Ground state of 5 logarithmic charges on the interval (0, 1) beside 2 fixed charges

5 classical unit charges move on the interval (0, 1), with the pair energy −ln|x − x′|. Each also has the energy U(x) = −ln|x| − ln|x − 1|, from a charge 1 fixed at 0 and a charge 1 fixed at 1. Find the lowest energy E₀, and how close small clusters come to it from below.

Bounds are rounded outwards (lower ones down, upper ones up). Gaps come from the printed bounds.

With the order fixed, every term is convex, so the energy lies above its tangent plane and a stationary point is that sector's minimum. Following Stieltjes, let y = Π(x − x_i). The force on x_i from the other mobile charges is y″/(2y′), and must equal U′ = −1/x − 1/(x − 1). So (x² − x)y″ + (4x − 2)y′ vanishes at all 5 zeros of y, and is a multiple of y. The leading power fixes the factor as 40.

The operator acts as x ↦ 4x − 2, x² ↦ 10x² − 6x, x³ ↦ 18x³ − 12x², x⁴ ↦ 28x⁴ − 20x³, x⁵ ↦ 40x⁵ − 30x⁴. Matching powers from the top, each coefficient is the one before times −5/2, −10/11, −2/5, −1/6, −1/20, so y is proportional to the shifted Jacobi polynomial 132x⁵ − 330x⁴ + 300x³ − 120x² + 20x − 1, with zeros at 0.085, 0.266, 0.5, 0.734, 0.915.

The energy needs only symmetric functions. The discriminant Π(x_i − x_j)² is 2⁻⁸·3⁻⁵·5⁵·11⁻⁷, while |y(0)| = 2⁻²·3⁻¹·11⁻¹ and |y(1)| = 2⁻²·3⁻¹·11⁻¹. So
E₀ = 8 ln 2 + 4.5 ln 3 − 2.5 ln 5 + 5.5 ln 11,
which lies between 19.653761 and 19.653762.

Cluster bounds, for comparison. Averaging over all subsets of m charges, E is 20/(m(m − 1)) times the mean energy of a subset in the weaker field tU, with t = (m − 1)/4. The same equation gives a subset's minimum. The last column is the gap per pair, relative to the unit coupling.
m | t | polynomial | best positions | minimum | factor | lower bound | gap
2 | 1/4 | 8x² − 8x + 1 | 0.146, 0.854 | 1.38629 | 10 | 13.862 | 58%
3 | 1/2 | 20x³ − 30x² + 12x − 1 | 0.113, 0.5, 0.887 | 5.14827 | 10/3 | 17.160 | 25%
4 | 3/4 | 256x⁴ − 512x³ + 336x² − 80x + 5 | 0.095, 0.345, 0.655, 0.905 | 11.22564 | 5/3 | 18.709 | 9.4%